Stability against breakup of p π⁺ μ⁺ μ⁻ μ⁻

Five point charges move in continuous three-dimensional space, with H = Σ pᵢ²/2mᵢ + Σᵢ<ⱼ qᵢqⱼ/rᵢⱼ and ħ = 1. Particles 1 to 5 are p, π⁺, μ⁺, μ⁻, μ⁻, with charges +1, +1, +1, −1, −1 and masses 8.88, 1.321, 1, 1, 1 in muon masses, so that energies are in muonic hartree. Only Coulomb forces act, and nothing decays. E is the bottom of the spectrum, at zero total momentum, with identical particles symmetric in space. Labels such as 14 name groups of particles. Is there a bound state, and by how much?

All bounds are rounded outwards (lower ones down, upper ones up). Percentages come from the printed numbers and, except the first trial function's, are rounded down.

By the HVZ theorem the continuum starts at the lowest breakup into two fragments. A trial energy proves binding only against lower bounds on those. A fragment with no attraction counts as 0, and a pair with attraction −g/r and ν = 1/mᵢ + 1/mⱼ has −g²/(2ν). Triples are bounded below by a verified local energy (Barta) or by their pairs, and quadruples by a splitting into triples. Upper bounds come from Gaussians or from their own breakups. Rounded outwards:
14 (p μ⁻), 15: g = 1, ν = 1/8.88 + 1, energy [−0.44940, −0.44939]
24 (π⁺ μ⁻), 25: g = 1, ν = 1/1.321 + 1, energy [−0.28458, −0.28457]
34 (μ⁺ μ⁻), 35: g = 1, ν = 2, energy −0.25
124 (p π⁺ μ⁻), 125: [−0.45029, −0.44939], not shown to be below its pair 14
134 (p μ⁺ μ⁻), 135: [−0.45015, −0.44939], not shown to be below its pair 14
145 (p μ⁻ μ⁻): [−0.47442, −0.47186], at least 4.9% below its pair 14
234 (π⁺ μ⁺ μ⁻), 235: [−0.28823, −0.28628], at least 0.59% below its pair 24
245 (π⁺ μ⁻ μ⁻): [−0.29951, −0.29769], at least 4.6% below its pair 24
345 (μ⁺ μ⁻ μ⁻): [−0.26380, −0.26200], at least 4.8% below its pair 34
1234 (p π⁺ μ⁺ μ⁻), 1235: [−0.50360, −0.44939]
1245 (p π⁺ μ⁻ μ⁻): [−0.88270, −0.76755]
1345 (p μ⁺ μ⁻ μ⁻): [−0.83578, −0.73009]
2345 (π⁺ μ⁺ μ⁻ μ⁻): [−0.61827, −0.55180]

The breakups, up to symmetry, are:
fragments | their charges | energy
1245 + 3 | 0, +1 | [−0.88270, −0.76755]
234 + 15 | +1, 0 | [−0.73763, −0.73567]
134 + 25 | +1, 0 | [−0.73473, −0.73396]
1345 + 2 | 0, +1 | [−0.83578, −0.73009]
124 + 35 | +1, 0 | [−0.70029, −0.69939]
2345 + 1 | 0, +1 | [−0.61827, −0.55180]
145 + 23 | −1, +2 | [−0.47442, −0.47186]
1234 + 5 | +2, −1 | [−0.50360, −0.44939]
245 + 13 | −1, +2 | [−0.29951, −0.29769]
345 + 12 | −1, +2 | [−0.26380, −0.26200]
123 + 45 | +3, −2 | 0
The threshold is in [−0.88270, −0.76755].

A first trial function is exp(−Σ aᵢⱼrᵢⱼ²), with a₁₄ = a₁₅ = 0.10, a₂₄ = a₂₅ = 0.037, a₃₄ = a₃₅ = 4.8×10⁻⁴ and the rest zero. Its kinetic energy is (3/2)Σaν ≈ (3/2)(2 × 0.10 × 1.113 + 2 × 0.037 × 1.757 + 2 × 4.8×10⁻⁴ × 2) ≈ 0.532. Each ⟨1/r⟩ is √(8/(πΩ)), where Ω is the pair's resistance in a network of conductances aᵢⱼ: Ω₁₂ = 18.51, Ω₁₃ = 1047, Ω₁₄ = Ω₁₅ = 8.637, Ω₂₃ = 1055, Ω₂₄ = Ω₂₅ = 17.15, Ω₃₄ = Ω₃₅ = 1045, Ω₄₅ = 14.55. The potential energy is 0.3709 + 0.04932 − 2 × 0.5430 + 0.04913 − 2 × 0.3853 − 2 × 0.04936 + 0.4183 ≈ −1.068. The total, about −0.536, is 39% short of −0.88270.

Sums of such Gaussians, symmetrized and with every aᵢⱼ locally optimized as a random search adds terms, under a growing cap on their widths, give in ball arithmetic the upper bounds U. Margins are relative, and rounded down.
Gaussians | U | margin below −0.88270 | below −0.76755 (no proof) | seconds
1 | −0.626 | −29.1% | −18.5% | 0.09
4 | −0.728 | −17.6% | −5.16% | 0.5
12 | −0.760 | −14.0% | −0.984% | 1.3
35 | −0.76644 | −13.2% | −0.145% | 2.7
100 | −0.77482 | −12.3% | 0.947% | 6.8
300 | −0.77606 | −12.1% | 1.10% | 34

The best U is 0.0085 below the fragments' own upper bound, but two upper bounds prove nothing. Binding stays unproved until 1245 + 3 and 1345 + 2 can be shown to lie above −0.77606. A separate splitting of H into triples gives E ≥ −1.1669, so the binding energy is at most 0.400.

In the last trial state (⟨1/r⟩ is rounded so as to raise the energy, and ⟨r⟩ is uncertified):
pairs | qᵢqⱼ | ⟨1/r⟩ | ⟨r⟩ | ⟨r⟩ of the pair alone
12 | +1 | 0.31587 | 4.07 | –
13 | +1 | 0.21322 | 6.73 | –
14, 15 | −1 | 0.65048 | 2.56 | 1.67
23 | +1 | 0.16963 | 7.81 | –
24, 25 | −1 | 0.40175 | 3.82 | 2.64
34, 35 | −1 | 0.24562 | 6.70 | 3.00
45 | +1 | 0.34489 | 3.81 | –